⁸⁹Ru in the g9/2–d5/2 shell model with a contact force

⁸⁹Ru is modelled as four protons and five neutrons outside an inert ⁸⁰Zr core, in the finite basis of the orbits 0g9/2 and 1d5/2 at ε = 0 and 3 MeV. They interact only through the contact force −C b³ δ(r₁ − r₂), for oscillator orbitals of length b, with C = 70 MeV for pairs of isospin 0 and 50 MeV for isospin 1. Bound the ground-state energy E, the lowest of 473,029 levels.

Bounds are rounded outwards (lower ones down, upper ones up). Gaps come from the printed numbers.

Diagonal elements of the interaction V, in MeV:
g9/2–g9/2, J = 0…9: −2.39, −1.73, −0.58, −0.75, −0.30, −0.61, −0.18, −0.67, −0.10, −1.22
g9/2–d5/2, J = 2…7: −0.70, −0.60, −0.08, −0.64, −0.02, −1.15 (T = 0) and −0.75, 0, −0.27, 0, −0.13, 0 (T = 1)
d5/2–d5/2, J = 0…5: −1.75, −1.33, −0.40, −0.75, −0.17, −1.17
Between J = 0 pairs in g9/2, d5/2, V ≈ [−2.39, −1.01; −1.01, −1.75].

Average over all determinants of protons (g9/2)⁴, neutrons (g9/2)⁵. Pair counts times means of the unrounded V, isospin 0 then 1, are 11·(−0.9135) + 25·(−0.2658) for g9/2–g9/2. With Σε = 0, this centroid gives E ≤ −16.69.

H is the sum over 36 pairs of V + (ε₁ + ε₂)/8, whose lowest eigenvalues, with their (J, T), are at least −2.926 (0, 1), −2.095 (1, 0), −1.216 (9, 0) and −1.169 (7, 0). So E ≥ 36·(−2.926) ≥ −105.34. By Sasaki's bound one pair state holds at most (9 − 1)/2 = 4 pairs, so filling the multiplets gives E ≥ 12·(−2.926) + 12·(−2.095) + 12·(−1.216) ≥ −74.85.

Minimizing ⟨H⟩ over two-body density matrices that obey necessary conditions gives a lower bound. Coupled to good angular momentum, the matrix has 44 entries, with ⟨T²⟩ ≥ 3/4. D, Q and G require ⟨O†O⟩ ≥ 0 for O = aa, a†a† and a†a, and T1 and T2 require ⟨O†O + OO†⟩ ≥ 0 for a†a†a† and a†a†a, in blocks labelled by the rank and isospin of O. Where a row's optimum clearly violates a block not yet imposed, one is named.
conditions | blocks, largest size | E ≥ | gap | violated eigenvalue | time
D | 16, 3 | −105.34 | 1031% | G(1, 0): −2.5 | 10 ms
DQ | 32, 3 | −105.34 | 1031% | G(1, 0): −2.5 | 30 ms
DG | 36, 4 | −29.53 | 64% | T2(5/2, 1/2): −0.12 | 40 ms
DQG | 52, 4 | −29.53 | 64% | T2(5/2, 1/2): −0.12 | 50 ms
+T1 | 76, 16 | −29.53 | 64% | T2(5/2, 1/2): −0.12 | 0.1 s
+T2 | 103, 50 | −26.89 | 30% | – | 0.5 s
From above, Hartree–Fock (0.1 s) gives −21.67 and diagonalization (473,029 states, 30 s) gives −24.53. So −26.89 ≤ E ≤ −24.53 MeV, with the lower bound from the +T2 row, whose own certificate isn't printed. Gaps to that upper bound are shares of 7.84 MeV, the trial state's gain below the centroid.

In the trial state, the DQG certificate's squares make up its gap of 5.00 MeV (G 69%, D 31%). Of its 20 G blocks, these matter most. Listed, from unrounded values, are the lowest eigenvalue at the DQ optimum, the MeV lost if the block is dropped, its squares' value in the trial state, and the main transitions in its leading square.
block | eigenvalue | loss | value | transitions
(3, 0) | −2.47 | 2.6 | 0.57 | 43% d5/2→g9/2, 41% g9/2→g9/2, 12% d5/2→d5/2
(1, 0) | −2.47 | 2.4 | 0.30 | 90% g9/2→g9/2, 10% d5/2→d5/2
(5, 0) | −2.47 | 1.9 | 0.58 | 48% d5/2→g9/2, 46% g9/2→g9/2, 5% g9/2→d5/2
(1, 1) | −0.59 | 1.6 | 0.91 | 50% g9/2→g9/2, 50% d5/2→d5/2
(7, 0) | −2.47 | 1.0 | 0.36 | 82% g9/2→g9/2, 17% d5/2→g9/2
(2, 0) | −1.66 | 1.0 | 0.32 | 82% d5/2→g9/2, 16% g9/2→d5/2
(2, 1) | −0.39 | 0.23 | 0.25 | 78% d5/2→g9/2, 12% d5/2→d5/2, 9% g9/2→g9/2
(0, 1) | 0.60 | 0.085 | 0.03 | 86% d5/2→d5/2, 14% g9/2→g9/2

The orbits' occupations (uncertified), and the number of pairs in the fullest J = 0 isotriplet, with I the total spin:
optimum | g9/2 | d5/2 | pairs | ⟨I²⟩
DQ | 7.05 | 1.95 | 36.00 | −1340.8
DQG | 8.31 | 0.69 | 3.55 | 0.0
+T1 | 8.31 | 0.69 | 3.55 | 0.0
+T2 | 8.64 | 0.36 | 3.15 | 3.2
Hartree–Fock | 8.79 | 0.21 | 1.14 | 45.2
diagonalization | 8.82 | 0.18 | 2.85 | 24.8

With ⟨H⟩ ≤ −24.53 added, the last rung proves that the lowest state has, on average, 7.28 to 9.00 nucleons in g9/2 and 0.00 to 1.72 in d5/2.